6 repelling beads joined by 6 springs into a ring of 6

Classical beads a to f move in three dimensions. Each of the springs ab, af, bc, cd, de, ef has the energy r²/2, and each of the 15 pairs of beads adds 1/r, r being their distance. Springs can cross. Enclose the lowest energy E₀.

Bounds are rounded outwards (lower ones down, upper ones up), the best c down, and energies in other dimensions up. Gaps come from the printed bounds.

For any w > 0, 1/r ≥ m(w) − wr²/2 with m = (3/2)w^(1/3), and equality at w = 1/r³. Giving each pair a weight w leaves Σ m(w) plus a quadratic form in the positions, with the matrix Ω = L − L(w), where L is the springs' graph Laplacian and L(w) that of the weights. So Ω ⪰ 0 proves E₀ ≥ Σ m(w).

Equal weights. The degrees are 2, 2, 2, 2, 2, 2, and det(λ − L) = λ(λ − 1)²(λ − 3)²(λ − 4). Its lowest nonzero root, 1, must cover the eigenvalue 6w of L(w), so w = 0.1666 (rounded down) and E₀ ≥ 12.38.

Paths. There are 6, 6, 3 pairs at graph distances D = 1, 2, 3. Try w = c/D³. By Cauchy–Schwarz a pair's r² is at most D times the sum of r² along a shortest path, so it loads each spring there by c/D², shared equally among such paths. The loads, divided by c, are
ab af bc cd de ef: 1 + 2/4 + (3/2)/9 = 1.6667
Loads up to 1 keep Ω ⪰ 0, so c ≈ 0.6000. The unrounded c gives m ≈ 1.2651, 0.6326, 0.4217 and E₀ ≥ 12.65. Testing Ω directly allows c = 0.69, for 13.25.

Free weights. E is convex in the Gram matrix of the beads, so its minimum in 5 dimensions is easy to find, and its unrounded distances give the best w, here rounded down.
pairs | D | r | w | m
ab af bc cd de ef | 1 | 1.223 | 0.547 | 1.226743
ac ae bd bf ce df | 2 | 2.118 | 0.105 | 0.707654
ad be cf | 3 | 2.445 | 0.0684 | 0.613446
Ω has the diagonal 0.628, 0.628, 0.628, 0.628, 0.628, 0.628, and exact elimination finds only the positive pivots 0.628, 0.301, 0.137, 0.005, 0.004. So E₀ ≥ 13.4467. Weights of 14 digits (<0.01 s) give 13.452108, and with the best of 150 descents in 3D,
13.452108 ≤ E₀ ≤ 13.452109.

Relative to the upper bound, the gap is 8.0% with equal weights, 6.0% with paths, 1.5% with the best c and under 0.0001% with free weights. The relaxed optimum spans 2 dimensions (numerically), with Σx² = 4.48, 4.48 along its principal axes. In a ground state the form ½ Σ Ω_ij x_i·x_j of the 14-digit weights can't exceed their gap, 1×10⁻⁶. Past its lowest 3, the eigenvalues of that Ω exceed 1.0, so the squared distances from a plane sum to at most 2×10⁻⁶. In 1D the best found is 16.627.